A Coulomb centre in an anisotropic trap

A particle in three dimensions has H = p₁² + (4/9)p₂² + (9/4)p₃² − 1/r + 4x² + y²/4 + 4z², with ħ = 1 and momenta p₁, p₂, p₃ along x, y, z. Enclose its lowest energy E₀.

Bounds are rounded outwards (lower ones down, upper ones up). Gaps and percentages come from the rounded numbers as printed.

Split the coefficient of pᵢ² as sᵢ² + tᵢ². Expanding Σ‖(sᵢ∂ᵢ + κxᵢ/r)ψ‖² ≥ 0 gives Σsᵢ²pᵢ² ≥ (κ/r)Σsᵢ(1 − xᵢ²/r²) − κ², and the last sum is at least that of the two smallest sᵢ, so κ can be set to cancel the Coulomb term. The rest of each kinetic term goes to the trap, as t²p² + w²x² ≥ tw.

All of the kinetic energy: s = (1, 2/3, 3/2) needs κ = 1/(2/3 + 1) = 3/5, so E₀ ≥ −9/25 = −0.36.

One share for all axes: s = (3/5, 2/5, 9/10) leaves t = (4/5, 8/15, 6/5), and needs κ = 1/(2/5 + 3/5) = 1, so E₀ ≥ −1 + 8/5 + 4/15 + 12/5 = 49/15 > 3.26.

A share for each axis: s = (3/5, 8/13, 15/26) leaves t = (4/5, 10/39, 18/13), and needs κ = 1/(15/26 + 3/5) = 130/153, so E₀ ≥ −16900/23409 + 8/5 + 5/39 + 36/13 > 3.77.

A radial state sees the averages over the axes, (133/108)(−∇² + V) with V = 297r²/133 − 108/(133r); call the bracket's lowest level ε. The state ψ = e^(−a²r²/2) has ⟨rⁿ⁺²⟩/⟨rⁿ⟩ = (n + 3)/(2a²) and ⟨r⟩ = 2/(√π·a), and kinetic energy 3a²/2. So ⟨−∇² + V⟩ = 3a²/2 + 891/(266a²) − 216a/(133√π), which has a minimum near a = 1.31, and a = 4/3 gives ε ≤ 8/3 + 8019/4256 − 288/(133√π) < 3.33. Hence, from the unrounded value, E₀ ≤ (133/108)ε ≤ 58105/10368 − 8/(3√π) < 4.10.

So 3.77 ≤ E₀ ≤ 4.10, a gap of 11% of the kinetic energy (3.12). Numerically (uncertified) E₀ ≈ 3.945. On the same scale the lower bounds −0.36, 3.26 and 3.77 miss it by 138%, 22% and 5.6%, and the upper by 5.0%.